Proving the ground-state spin of a dimer of σ-bonded four-orbital ions with nine electrons as the crystal field varies

The cluster has eight orbitals and nine electrons, with model parameters in eV:
- ions A and B: orbitals σ, a, b and c at ε = 0, with a, b and c raised by 0.5; U = 5, J = 0.8
Each atom has Σ εᵢnᵢ + U Σ nᵢ↑nᵢ↓, plus Kanamori's (U − 5J/2)nᵢnⱼ − 2J Sᵢ·Sⱼ + J(c†ᵢ↑c†ᵢ↓cⱼ↓cⱼ↑ + h.c.) for each pair of its orbitals. The hopping −t Σσ (c†ᵢσ cⱼσ + h.c.) has t = 0.6 for A(σ)–B(σ).

Let H(λ) be this Hamiltonian with λ eV added to the levels of A(a) and B(a). E(S) is the finite model's lowest energy with nine electrons and total spin S. Which spin is lowest at each point of 2 ≤ λ ≤ 5?

Lower bounds are rounded down (after a tiny safety margin that can shift even round values), intervals where the spin is proved are rounded inwards, and those that contain a crossing outwards. Percentages come from the printed intervals.

Values on a grid prove nothing in between, but each E is a minimum of functions linear in λ, and so is concave. It therefore lies above the chord through any two lower bounds, between their points, and below the straight line ⟨H(λ)⟩ of any one trial state, whose slope is that state's occupation of the raised orbitals. The lower bounds below come from verified Cholesky factorizations (the numbers of multiplets are 1344 for S = 3/2, 216 for S = 5/2 and eight for S = 7/2; 16 s in all), and the lines from the lowest state at each point, rounded upwards.

λ | E(3/2) ≥ | line above E(3/2) | E(5/2) ≥ | line above E(5/2) | E(7/2) ≥ | line above E(7/2) | other spins ≥
2 | 53.0302 | 49.0303 + 2.0001λ | 52.9119 | 48.912 + 2.0001λ | 52.7999 | 48.8001 + 2.0001λ | 53.1560
3 | 55.0302 | 49.0303 + 2.0001λ | 54.9119 | 48.912 + 2.0001λ | 54.7999 | 48.8001 + 2.0001λ | 55.1560
3.3 | 55.5293 | 52.1067 + 1.0372λ | 55.4349 | 52.0156 + 1.0362λ | 55.3999 | 48.8001 + 2.0001λ | 55.7560
3.5 | 55.7364 | 52.1183 + 1.0338λ | 55.6417 | 52.027 + 1.0329λ | 55.7999 | 48.8001 + 2.0001λ | 55.8669
3.61 | 55.7681 | 55.5658 + 0.0561λ | 55.7553 | 52.0328 + 1.0312λ | 56.0199 | 48.8001 + 2.0001λ | 55.8730
4 | 55.7881 | 55.6009 + 0.0469λ | 56.1564 | 52.0517 + 1.0263λ | 56.7999 | 48.8001 + 2.0001λ | 55.8921
5 | 55.8264 | 55.6695 + 0.0314λ | 57.1780 | 52.0891 + 1.0179λ | 58.7999 | 48.8001 + 2.0001λ | 55.9290

The lines above E(3/2) from λ = 4 and 5 meet at λ ≈ 4.426, at a height of 55.8085. The nearest rival chord, under the other spins, is at 55.9078 there and clears both ends too, so S = 3/2 on that whole interval. Between λ = 3.3 and 3.5, the chord under E(5/2) minus the line 48.8001 + 2.0001λ above E(7/2) goes from 0.03447 to −0.15875, which gives S = 7/2 from 3.3 up to 3.3356. Between λ = 3.61 and 4, the chord under E(3/2) minus the line 52.0328 + 1.0312λ above E(5/2) goes from 0.012668 to −0.3695, which gives S = 5/2 from 3.61 up to 3.6229. Between λ = 4 and 3.61, the chord under E(5/2) minus the line 55.6009 + 0.0469λ above E(3/2) goes from 0.3679 to −0.014909, which gives S = 3/2 from 4 down to 3.626. The points were chosen one at a time, each near the middle of a long stretch that was still open. Using every interval's chords and the lines from its two ends, they decide this much:

point added | proved | share of the range left open
2 and 5 | S = 7/2 on (2, 2.19); S = 3/2 on (4.89, 5) | 90%
4 | S = 7/2 on (2, 2.29); S = 3/2 on (3.93, 5) | 55%
3 | S = 7/2 on (2, 3.14); S = 3/2 on (3.85, 5) | 24%
3.5 | S = 7/2 on (2, 3.2); S = 5/2 on (3.34, 3.6); S = 3/2 on (3.63, 5) | 5.7%
3.3 | S = 7/2 on (2, 3.335); S = 5/2 on (3.337, 3.601); S = 3/2 on (3.626, 5) | 0.90%
3.61 | S = 7/2 on (2, 3.3356); S = 5/2 on (3.3365, 3.6229); S = 3/2 on (3.6234, 5) | 0.047%

The octet and the sextet cross somewhere in 3.3356 ≤ λ ≤ 3.3365. At λ = 3.3 their lines' slopes are 2.0001 and 1.0362, so raising λ favours the sextet. The sextet and the quartet cross somewhere in 3.6229 ≤ λ ≤ 3.6234. At λ = 3.61 their lines' slopes are 1.0312 and 0.0561, so raising λ favours the quartet.